Choosing N-representability conditions beyond P, Q and G: 5 electrons in 7 orbitals of Mg₃⁺ as a chain with spacing 3.20 Å and an angle of 135°

Mg₃⁺, as a chain with spacing 3.20 Å and an angle of 135°. We keep 5 electrons in 7 localized ROHF/6-31G* orbitals of the quartet, and freeze the other 30. Filled in the mean field: 1 = σ(Mg1–Mg2). Half filled: 2 = σ(Mg2–Mg3), 3 = s(Mg3), 4 = sp(Mg1). Empty: 5 = σ*(Mg1–Mg2), 6 = outer σ(Mg1–Mg2–Mg3), 7 = outer σ′(Mg1–Mg2–Mg3). Outer orbitals lie beyond the valence shells.

H = Σ h_pq E_pq + ½ Σ (pq|rs)(E_pq E_rs − δ_qr E_ps), where E_pq = a_p†a_q + b_p†b_q, and a and b annihilate up and down electrons. Our bounds are for this finite model, defined by these rounded integrals, with h_pq = h_qp, (pq|rs) = (qp|rs) = (rs|pq) and all others zero. Repulsion integrals under 10 were replaced by their mean field. All energies are in millihartree.
h11 = −1223, h22 = −1130, h33 = −937, h44 = −929, h55 = −844, h66 = −807, h77 = −705, h12 = −20, h13 = −4, h14 = 21, h16 = 65, h17 = 20, h23 = −61, h24 = 45, h25 = 11, h26 = 23, h27 = −64, h34 = −2, h35 = 2, h36 = −1, h37 = 2, h45 = −102, h56 = 30, h57 = 8, h67 = −35
(11|11) = 272, (11|22) = 227, (11|33) = 126, (11|44) = 175, (11|55) = 232, (11|66) = 212, (11|77) = 180, (22|22) = 292, (22|33) = 184, (22|44) = 129, (22|55) = 174, (22|66) = 209, (22|77) = 181, (33|33) = 319, (33|44) = 79, (33|55) = 97, (33|66) = 140, (33|77) = 145, (44|44) = 296, (44|55) = 228, (44|66) = 140, (44|77) = 127, (55|55) = 246, (55|66) = 177, (55|77) = 156, (66|66) = 189, (66|77) = 161, (77|77) = 154
(12|12) = 54, (14|14) = 19, (15|15) = 32, (16|16) = 23, (17|17) = 14, (25|25) = 19, (26|26) = 27, (27|27) = 21, (45|45) = 36, (67|67) = 27
(11|12) = −24, (11|13) = −14, (11|14) = −21, (11|15) = −13, (11|16) = −36, (11|17) = −20, (11|27) = 32, (11|45) = 41, (11|56) = −10, (11|67) = 24, (22|12) = 44, (22|14) = −21, (22|16) = −31, (22|23) = 10, (22|25) = 24, (22|26) = −37, (22|27) = 44, (22|45) = 28, (22|56) = −14, (22|67) = −21, (33|12) = 34, (33|13) = 18, (33|14) = −10, (33|25) = 17, (33|26) = −13, (33|27) = 13, (33|35) = −13, (33|37) = −24, (33|45) = 12, (33|67) = −30, (44|12) = −34, (44|14) = 32, (44|15) = 17, (44|16) = −14, (44|25) = −29, (44|45) = −29, (44|67) = 30, (55|12) = −42, (55|13) = −11, (55|16) = −31, (55|17) = −19, (55|25) = −21, (55|26) = 14, (55|27) = 20, (55|45) = 16, (55|67) = 34, (66|14) = −16, (66|16) = −21, (66|17) = −10, (66|27) = 25, (66|45) = 26, (77|14) = −12, (77|16) = −16, (77|27) = 14, (77|45) = 21
(12|16) = 10, (12|17) = 14, (12|25) = 21, (12|26) = −31, (12|67) = −34, (14|15) = 19, (14|25) = −13, (14|45) = −12, (15|25) = −17, (16|27) = −13, (17|26) = −13, (25|26) = −11, (25|67) = −14, (26|27) = −10, (26|67) = 17

How cheaply can we bound the energy E of the lowest quartet to within 0.15? The variational 2-RDM (two-electron reduced density matrix) lower bound, or bootstrap, is a semidefinite program. Its unknowns are the one- and two-body moments (expectation values), and it minimizes ⟨H⟩ under conditions that the true state meets. The moments that it finds, the minimizer, need not be those of any state. They can be taken real, and averaged over spin rotations. For an open shell, averaging over rotations makes the program smaller but the bound weaker. We start with the sum rules ⟨N⟩ = 5, ⟨E_pq N⟩ = 5⟨E_pq⟩ and ⟨S²⟩ = 15/4, and with ⟨O†O⟩ ≥ 0 for every O that removes two electrons (the P condition), adds two (Q) or moves one (G). At each step we try further conditions, going on to larger ones, up to a limit, if none gains much. We shortlist them by their results, and from that list keep the cheapest that meets the target, or else the cheapest that gains at least two thirds as much as the best.

For orbital 1, say, n1 = E11, m1 = 2 − n1, q1 = n1 − 1, S1 is its spin, and z1, s1 and d1 project on zero, single and double occupation. A configuration lists the number of electrons in each orbital. The upper bound comes from a trial state, here the lowest quartet eigenvector, at −3808.717. Its main configurations, with their weights rounded down, are 2111000 94.7%, 1111010 1.4%, 1111100 1.2%, 1211000 0.62%, 0111200 0.30%, 1012100 0.20%. Numbers are computed in floating point unless they are called proved. Proved bounds are rounded outwards. Unproved energies and gains can be off by 1 in their last digit, as we round them so that they add up. Working uses the printed numbers, an expectation value given without working uses the unrounded moments, and a 0 may be a small number rounded.

Step 1. P, Q and G give −3813.377, which leaves a gap of 4.660. We show a few of the moments, rounded, in units of 10⁻⁴. We mostly pick ones that differ a lot from the trial state's, or that a test below depends on.
moment | meaning | trial state | minimizer
m1 | holes in σ(Mg1–Mg2) | 572 | 971
q2 | excess electrons in σ(Mg2–Mg3) | 8 | 132
s2 | σ(Mg2–Mg3) singly occupied | 9834 | 9653
z1 | σ(Mg1–Mg2) empty | 85 | 204
S1·S3 | spin correlation of σ(Mg1–Mg2) and s(Mg3) | 90 | 225
E32 | an electron from σ(Mg2–Mg3) to s(Mg3) | 104 | 365
E51² | a pair from σ(Mg1–Mg2) to σ*(Mg1–Mg2) | −1082 | −1655
Against the trial state, the minimizer changes the terms of H that move no electrons by +12.47. Among the others, it saves most on moving an electron from σ(Mg2–Mg3) to s(Mg3) (−2.86), then a pair from σ(Mg1–Mg2) to σ*(Mg1–Mg2) (−1.83), then an electron from σ(Mg1–Mg2) to σ*(Mg1–Mg2) (−1.62).

Erdahl's T1 condition is ⟨O†O + OO†⟩ ≥ 0 for any sum O of products of three annihilators. The three-body terms cancel. T2 is like T1, but for products of a creator followed by two annihilators. The negative eigenvalues of the whole T1 matrix, over spin orbitals, add up to −1822 in those units, with most weight on products of the orbitals 135 (8%), 145 (7%), 125 (6%) and 115 (6%). Those of T2 add up to −5349, led by 1†13 (3%), 3†15 (3%), 1†14 (3%) and 5†35 (2%).

To find the numbered tests, we scan thousands of simple inequalities at the minimizer, and pick a few that it breaks, favouring short ones with a large estimated gain.

(1) While σ(Mg1–Mg2) holds one electron, the other orbitals have spin 1 or 2, to make 3/2 in all. Then S1·S = ½(S² + S1² − (S − S1)²) is 5/4 or −¾. So S1·S ≤ (5/4) s1.
⟨S1·S⟩ = ⟨¾ s1 + S1·S2 + S1·S3 + S1·S4 + S1·S5 + S1·S6 + S1·S7⟩ = ¾(564) + (−56) + 225 + 170 + 27 + 29 + 3 = 821
⟨(5/4) s1 − S1·S⟩ = (5/4)(564) − 821 = −116, which is impossible. The trial state gives 50. Mixing in 116/166 ≈ 70% of the trial state would repair it, so alone it can close at most that much of the gap.

(2) The spin of s(Mg3) can couple to σ(Mg1–Mg2) only while that holds one electron, and S1·S3 is −¾ in a singlet and ¼ in a triplet. So S1·S3 ≤ ¼ s1.
⟨¼ s1 − S1·S3⟩ = ¼(564) − 225 = −84, which is impossible. The trial state gives 10.

T2′ extends T2 by letting each of its two squares add its own single annihilators, on any of the same orbitals, to O. Braces limit O to some orbitals. Three sets in braces give the orbitals for each of O's three factors. Doublet or quartet limits O to that spin. We can ask that a few orbitals have a positive reduced density matrix, with only the electron numbers and spins that the other orbitals can complete. Its higher moments are new unknowns, shared with any other condition on those orbitals.
A condition's cost is its number of Lagrange multipliers: one for an equation or inequality, and r(r + 1)/2 for each spin block with r rows, which makes 3724 for P, Q and G. Its least eigenvalue is that of its matrix at the current minimizer, in the moments' units, with a row for each distinct product of operators. Its gain is the rise in the bound when we add it and solve again. A density matrix has a row for each allowed state. Higher moments are chosen to make the least eigenvalue as large as possible, even where kept conditions share them.
To search for good orbitals for a type of condition, we estimate the gains of many choices, solve with up to three of the most promising, and list the best. Other candidates may just take the orbitals of a numbered test. In all we solve with 16 conditions, and list 8.
condition | cost | least eigenvalue | gain
(1) alone | 1 | – | 0.170
(1) for every choice of orbitals | 7 | – | 0.279
density matrix of {1,3} | 14 | −51 | 0.439
(2) for every choice of orbitals | 42 | – | 0.507
density matrix of {1,2,3} | 77 | −23 | 1.056
quartet T1 on {1,2,3,4,5,6} | 210 | 72 | 0.000
T1 on {1,2,4,5} | 220 | −74 | 0.738
T2′ on {3}†{1,2}{5,6,7} | 321 | −87 | 0.322
We keep the density matrix of {1,2,3}, and the gap falls to 3.604.

Step 2.
moment | meaning | trial state | minimizer
d5 | σ*(Mg1–Mg2) doubly occupied | 40 | 100
m1 | holes in σ(Mg1–Mg2) | 572 | 875
q2 | excess electrons in σ(Mg2–Mg3) | 8 | 94
S3·S5 | spin correlation of s(Mg3) and σ*(Mg1–Mg2) | 48 | 79
E51 | an electron from σ(Mg1–Mg2) to σ*(Mg1–Mg2) | 32 | −3

The negative eigenvalues of T1 add up to −1243, led by 145 (8%), 124 (7%), 245 (7%) and 115 (7%).

(3) The spin of s(Mg3) can couple to σ*(Mg1–Mg2) only while that holds one electron. So S3·S5 ≤ ¼ s5.
⟨¼ s5 − S3·S5⟩ = ¼(201) − 79 = −28.75, which is impossible. The trial state gives 2.2.

We solve with 14 conditions, and list 6.
condition | cost | least eigenvalue | gain
density matrix of {3,5} | 14 | −15 | 0.086
T1 on {1,4,5} | 37 | −51 | 0.286
density matrix of {1,4,5} | 77 | −11 | 0.583
quartet T1 on {1,2,3,4,5,6} | 210 | 60 | 0.000
density matrices of {1,4,5}, {2,3,5} and {3,4,5} | 231 | −11 | 0.771
doublet T1 on {1,2,4}{1,2,4}{2,4,5,6} | 351 | −100 | 0.858
We keep the density matrix of {1,4,5}, and the gap falls to 3.021.

Step 3.
moment | meaning | trial state | minimizer
d6 | outer σ(Mg1–Mg2–Mg3) doubly occupied | 15 | 35
m1 | holes in σ(Mg1–Mg2) | 572 | 815
q2 | excess electrons in σ(Mg2–Mg3) | 8 | 94
S4·S6 | spin correlation of sp(Mg1) and outer σ(Mg1–Mg2–Mg3) | 32 | 59
E51 | an electron from σ(Mg1–Mg2) to σ*(Mg1–Mg2) | 32 | −2

The negative eigenvalues of T1 add up to −949, led by 124 (8%), 245 (7%), 115 (6%) and 445 (6%). Those of T2 add up to −3612, led by 1†24 (3%), 5†35 (2%), 4†12 (2%) and 1†14 (2%).

(4) The spin of sp(Mg1) can couple to outer σ(Mg1–Mg2–Mg3) only while that holds one electron. So S4·S6 ≤ ¼ s6.
⟨¼ s6 − S4·S6⟩ = ¼(196) − 59 = −10, which is impossible. The trial state gives 12.2.

We solve with 14 conditions, and list 8.
condition | cost | least eigenvalue | gain
density matrix of {4,6} | 14 | −5.1 | 0.031
(4) for every choice of orbitals | 42 | – | 0.091
quartet T1 on {1,2,3,4,5} | 55 | 72 | 0.000
density matrix of {1,2,4} | 77 | −9.2 | 0.470
doublet T1 on {4}{1,2,4}{1,5,6} | 105 | −73 | 0.346
density matrices of {1,2,4}, {2,3,5} and {3,4,5} | 231 | −9.2 | 0.665
T2′ on {1,4,5}†{3}{3,4,5} | 297 | −33 | 0.054
doublet T1 on {1,2,4}{1,2,4}{2,4,5,6} | 351 | −86 | 0.484
We keep the density matrix of {1,2,4}, and the gap falls to 2.551.

Step 4.
moment | meaning | trial state | minimizer
d6 | outer σ(Mg1–Mg2–Mg3) doubly occupied | 15 | 33
m1 | holes in σ(Mg1–Mg2) | 572 | 771
q2 | excess electrons in σ(Mg2–Mg3) | 8 | 66
S3·S6 | spin correlation of s(Mg3) and outer σ(Mg1–Mg2–Mg3) | 32 | 53
E32 | an electron from σ(Mg2–Mg3) to s(Mg3) | 104 | 213
Against the trial state, the minimizer changes the terms of H that move no electrons by +6.35. Among the others, it saves most on moving an electron from σ(Mg2–Mg3) to s(Mg3) (−1.19), then a pair from σ(Mg1–Mg2) to σ*(Mg1–Mg2) (−1.00), then an electron from σ(Mg1–Mg2) to σ*(Mg1–Mg2) (−0.98).

The negative eigenvalues of T1 add up to −783, led by 125 (7%), 345 (7%), 115 (6%) and 124 (6%). Those of T2 add up to −3048, led by 5†35 (2%), 4†12 (2%), 5†15 (2%) and 2†45 (2%).

(5) The spin of s(Mg3) can couple to outer σ(Mg1–Mg2–Mg3) only while that holds one electron. So S3·S6 ≤ ¼ s6.
⟨¼ s6 − S3·S6⟩ = ¼(184) − 53 = −7, which is impossible. The trial state gives 12.1. So alone it can close at most 7/19.1 ≈ 37% of the gap.

We solve with 34 conditions, and list 12. From a long list like this one we also drop some at random, but never the best of all.
condition | cost | least eigenvalue | gain
(5) alone | 1 | – | 0.015
T1 on {3,4,5} | 37 | −11 | 0.012
(5) for every choice of orbitals | 42 | – | 0.069
density matrix of {3,4,5} | 77 | −5.9 | 0.185
density matrices of {1,2,4}, {2,3,5} and {3,4,5} | 231 | −5.9 | 0.195
density matrices of {2,3,4,5} and {2,3,5,6} | 874 | −3.1 | 0.729
T1 on {1,2,4,5,6} | 875 | −57 | 0.300
T1 on {1,2,4}{2,3,4}{2,3,4,5,6,7} | 2023 | −65 | 0.432
T1 on {1,2,3,4,5,6} | 2695 | −71 | 0.640
T2′ on {1,2,3,4,5,6,7}†{2,3}{2,3,4,5} | 5481 | −83 | 0.292
all of T1 | 6958 | −74 | 1.179
T2 on {1,2,3,4,5}†{1,2,3,4}{2,3,4,5,6} | 14575 | −91 | 0.727
We keep all of T1, and the gap falls to 1.372.

Step 5.
moment | meaning | trial state | minimizer
m1 | holes in σ(Mg1–Mg2) | 572 | 627
s3 | s(Mg3) singly occupied | 9981 | 9952
S3·S5 | spin correlation of s(Mg3) and σ*(Mg1–Mg2) | 48 | 71
E51 | an electron from σ(Mg1–Mg2) to σ*(Mg1–Mg2) | 32 | 21
E51² | a pair from σ(Mg1–Mg2) to σ*(Mg1–Mg2) | −1082 | −1244

The negative eigenvalues of T2 add up to −902, led by 5†35 (5%), 6†17 (3%), 1†12 (3%) and 6†46 (2%).

condition | cost | least eigenvalue | gain
density matrices of {1,2,4,5} and {3,4,5,6} | 874 | −1.3 | 0.487
density matrices of {2,3,4,5} and {2,3,5,6} | 874 | −1.4 | 0.323
T2′ on {1,2,3,4,5,6,7}†{3,4}{1,2,3,4,5,6} | 13951 | −37 | 0.268
We keep the density matrices of {1,2,4,5} and {3,4,5,6}, and the gap falls to 0.885.

Step 6.
moment | meaning | trial state | minimizer
m1 | holes in σ(Mg1–Mg2) | 572 | 623
s3 | s(Mg3) singly occupied | 9981 | 9956
S3·S6 | spin correlation of s(Mg3) and outer σ(Mg1–Mg2–Mg3) | 32 | 45
E32 | an electron from σ(Mg2–Mg3) to s(Mg3) | 104 | 150
E51 | an electron from σ(Mg1–Mg2) to σ*(Mg1–Mg2) | 32 | 13

The negative eigenvalues of T2 add up to −433, led by 6†36 (4%), 1†12 (4%), 6†17 (3%) and 6†46 (3%).

Three-positivity is ⟨O†O⟩ ≥ 0 for every O with terms of degree one and three, with the three-body moments as new unknowns.
We solve with 7 conditions, and list 4.
condition | cost | least eigenvalue | gain
density matrix of {1,3,6,7} | 437 | −0.42 | 0.080
density matrices of {2,3,4,5} and {2,3,5,6} | 874 | −0.52 | 0.220
three-positivity on {1,2,7} | 1094 | −2.1 | 0.010
T2′ on {1,2,4,5,6,7}†{1,2,3,4}{2,3,4,5,6,7} | 36762 | −21 | 0.387
We keep T2′ on {1,2,4,5,6,7}†{1,2,3,4}{2,3,4,5,6,7}, and the gap falls to 0.498.

We stop here, as the conditions have grown too costly.

These six additions cost 44825, and fall short of the target. Leaving out each addition in turn would lose 0.054, 0.000, 0.000, 0.337, 0.149 and 0.387. For comparison, P, Q and G would leave 1.674 with all of T1 at a cost of 6958, or 0.813 with all of T2′ at a cost of 74781.

For the member of the multiplet with Sz = S, which S₊ annihilates, instead of the average over rotations, P, Q and G alone would cost 10675 and leave an energy gap of 0.019.

For the conditions that we kept, the Lagrange multipliers write H as a constant plus terms with nonnegative expectation values (a sum-of-squares certificate, too long to print). Rounding them and the trial state, checking in exact arithmetic and rounding the result outwards proves −3809.215 ≤ E ≤ −3808.716.
Evaluating the certificate in the trial state shows where the remaining gap is, rounded so as to add up: 0.056 in P, 0.061 in G, 0.012 in the density matrix of {1,2,3}, 0.001 in the density matrix of {1,4,5}, 0.002 in the density matrix of {1,2,4}, 0.139 in all of T1, 0.048 in the density matrices of {1,2,4,5} and {3,4,5,6} and 0.179 in T2′ on {1,2,4,5,6,7}†{1,2,3,4}{2,3,4,5,6,7}. The other condition has under 0.001.